Weighted cluster bounds for the Kondo–Heisenberg model on the diamond lattice at n = 1

Spin-½ electrons move on an infinite three-dimensional lattice with sites A and B in each cell. Each site i also has a localized spin ½, labelled i′. Each cell's bonds, with the far end's cell offset in brackets, are A–B, B–A(1,0,0), B–A(0,1,0), B–A(0,0,1). Each site has four bonds.

  H = Σ_bonds [−t T_ij + J′ S_i′·S_j′] + Σ_sites J_K S_i·S_i′,

with T_ij = Σ_σ (c†_iσ c_jσ + h.c.) and S_i the spin at i. Here t = 1, J′ = 2 and J_K = 1.5. There is n = 1 electron per site, and e is the ground-state energy per site. How well do clusters of 2 to 6 sites bound e from below?

Bounds are rounded outwards (lower ones down, upper ones up), and levels are rounded down unless marked “about”. Gaps and percentages come from the printed numbers.

Single bonds. Sharing each site's terms equally among its bonds writes H as a sum of two-site operators h.
  4 per cell: h = −T_12 + 2 S_1′·S_2′ + 0.375(S_1·S_1′ + S_2·S_2′). With N = 0 to 4 electrons the lowest levels are −1.5, −19/32 − 0.0625√937 ≥ −2.5070, −3.5146, −19/32 − 0.0625√937 ≥ −2.5070 and −1.5.
The minima add, so e ≥ 4 × (−3.5146)/2 = −7.0292.

Upper bounds come from trial states. Uncorrelated sites, filled at random so as to minimize just the on-site terms, have energy −1.125. A Fermi sea among frozen local spins (hardly any net spin) gives e ≤ −2.8512. Separate rods holding 5/8 of the bonds, in matrix-product states of bond dimension 50, give e ≤ −2.4495. A gap is the distance from a lower bound to −2.8512, relative to the energy −1.125 + 2.8512 = 1.7262 gained over the uncorrelated sites.

Anderson's clusters. Averaging a ground state over the lattice's symmetries keeps its energy and gives equivalent terms equal means. All sites are equivalent. So if a cluster operator h has the same total coefficient, for each type of term, as one cell of H, then 2e = ⟨h⟩, which is at least the lowest level λ of h over all sectors of particle number and Sᶻ. Particle–hole symmetry makes a chemical potential unnecessary. A cluster's means refer to the lowest state of h, or to a mixture if there are several. The table gives the lower bound on e when each total is shared equally, and when the shares are optimized. Sites are named by position, so B100 is site B of cell (1,0,0).
row | sites | shape | bonds | largest sector | equal weights | optimized | gap | seconds
(a) | A000 B000 A001 | path | 2 | 56 | −5.1108 | −4.8753 | 117% | 0.1
(b) | A000 B000 A001 A010 | star | 3 | 346 | −4.3629 | −4.0366 | 69% | 0.2
(c) | A000 B000 A001 A010 A100 | star | 4 | 2252 | −3.9441 | −3.5720 | 42% | 0.9
(d) | B000 A001 B001 A010 B010 A011 | 6-ring | 6 | 15184 | −4.5779 | −4.5779 | 100% | 23
With equal weights (d) loses to some smaller cluster. Optimized, (c) with 5 sites beats every equal-weight row.

Number the sites as listed, from 1. Row (a) has bonds 12 23. Its optimized weights round to
  h = −4(T_12 + T_23)/2 + 3 S_2·S_2′ + 8(S_1′·S_2′ + S_2′·S_3′)/2.
With 0, 1, 2, … electrons the lowest levels are about −4.00, −7.11, −9.750, −9.750, −9.750, −7.11, −4.00. The proved minimum gives e ≥ −9.7505/2 ≥ −4.8753.

Row (b) has bonds 12 23 24. Its optimized weights round to
  h = −4(T_12 + T_23 + T_24)/3 + 3 S_2·S_2′ + 8(S_1′·S_2′ + S_2′·S_3′ + S_2′·S_4′)/3.
The levels are about −3.33, −6.03, −8.073, −8.073, −8.073, −8.073, −8.073, −6.03, −3.33. The proved minimum gives e ≥ −8.0732/2 = −4.0366.

Row (c) has bonds 12 23 24 25. In its certificate, h is the sum over rows of the coefficient times the average of the operators.
operators | equal share | mean at equal shares (uncertified) | optimized coefficient, rounded
S_i·S_i′, total 3:
  S_1·S_1′, S_3·S_3′, S_4·S_4′, S_5·S_5′ | 4/5 | −0.43 | 0
  S_2·S_2′ | 1/5 | −0.03 | 3
The terms that leave no choice add −4(T_12 + T_23 + T_24 + T_25)/4 + 8(S_1′·S_2′ + S_2′·S_3′ + S_2′·S_4′ + S_2′·S_5′)/4.
The levels are about −3.00, −5.45, −7.144, −7.144, −7.144, −7.144, −7.144, −7.144, −7.144, −5.45, −3.00. The proved minimum gives e ≥ −7.1440/2 = −3.5720. Equal weights let ⟨S_2·S_2′⟩ exceed ⟨S_1·S_1′⟩ by 0.40, and the optimum brings both to about −0.11.

Reweighting (c) gains 0.3721, or 34% of its gap at equal weights.

The gap 0.7208 of (c) splits among the terms of H by the difference of their uncertified means:
term | coefficient per site | mean in the bound | in the best trial state | part of the gap
T_ij | −2 | 0.973 | 0.876 | 0.194
S_i·S_i′ | 1.5 | −0.106 | −0.067 | 0.059
S_i′·S_j′ | 4 | −0.367 | −0.250 | 0.468

Result: −3.5720 ≤ e ≤ −2.8512, a gap of 42%. The lower bound comes from row (c), as worked above.